Two strictly correlated electrons in a row of two model atoms

On a continuous line, the density ρ is a sum of normalized peaks, with weights 1.25 for exp(−|x|) and 0.75 for exp(−1.5|x − 3|). Pairs at distance d repel with w = 1/d. V is the least mean repulsion of any plan, a joint distribution of the two positions with density ρ.

Bounds on the repulsion are rounded outwards (lower ones down, upper ones up). Gaps come from the printed numbers.

Let N(x) be the mean number to the left of x. For falling, convex w, Seidl's plan is optimal (Colombo, De Pascale and Di Marino): draw t uniformly from (0, 1), and put the electrons where N(x) = t and t + 1. It keeps the count in every interval as steady as whole numbers allow. Here the electrons' territories meet at x = 0.86.

To bound its energy, cut t into K equal slices. Since w is convex, a pair's mean repulsion in a slice is at least w at its mean distance (Jensen), and at most the chord of w there, drawn across all distances that the positions' ranges allow (w at the least, if they are unbounded). For K = 5, with the chords from unrounded positions:
t | ranges of the positions | mean positions | repulsion ≥ | ≤
0 to 0.2 | −∞ to −1.14, 0.86 to 1.76 | −2.14, 1.28 | 0.292 | 0.500
0.2 to 0.4 | −1.14 to −0.45, 1.76 to 2.57 | −0.76, 2.20 | 0.337 | 0.361
0.4 to 0.6 | −0.45 to −0.05, 2.57 to 3.01 | −0.236, 2.812 | 0.328 | 0.335
0.6 to 0.8 | −0.05 to 0.31, 3.01 to 3.49 | 0.12, 3.22 | 0.322 | 0.329
0.8 to 1 | 0.31 to 0.86, 3.49 to ∞ | 0.56, 4.18 | 0.276 | 0.381

Averaging over the slices, with the last upper bound standing for V in gap/V:
K | V ≥ | V ≤ | gap/V | time
1 | 0.309 | no bound | – | <0.01 s
2 | 0.309 | 0.715 | 129% | <0.01 s
5 | 0.3110 | 0.3812 | 22% | 0.01 s
20 | 0.3140 | 0.3215 | 2.4% | 0.03 s
100 | 0.31461 | 0.31535 | 0.24% | 0.2 s
500 | 0.314684 | 0.314772 | 0.028% | 0.7 s

The dual certificate is the Kantorovich potential u, whose slope at x is the leftward force from the other electron when one is at x. With u(−∞) = 0, uncertified and from unrounded positions:
x | ρ | N(x) | the other | u′ | u
−4 | 0.011 | 0.011 | 0.9 | 0.042 | 0.205
−3 | 0.031 | 0.031 | 1.0 | 0.063 | 0.257
−2 | 0.085 | 0.085 | 1.2 | 0.098 | 0.337
−1 | 0.23 | 0.231 | 1.9 | 0.118 | 0.449
0 | 0.63 | 0.629 | 3.1 | 0.107 | 0.560
1 | 0.26 | 1.039 | −2.8 | −0.070 | 0.628
2 | 0.21 | 1.249 | −0.9 | −0.117 | 0.519
3 | 0.59 | 1.594 | −0.1 | −0.107 | 0.408
4 | 0.14 | 1.905 | 0.6 | −0.085 | 0.310
5 | 0.032 | 1.977 | 0.8 | −0.056 | 0.240

Moving the peaks, with their shapes fixed (K = 200):
centres | V ≥ | V ≤
0, 1.5 | 0.47247 | 0.47285
0, 2.25 | 0.38053 | 0.38087
0, 4.5 | 0.23568 | 0.23592
0, 6 | 0.19344 | 0.19365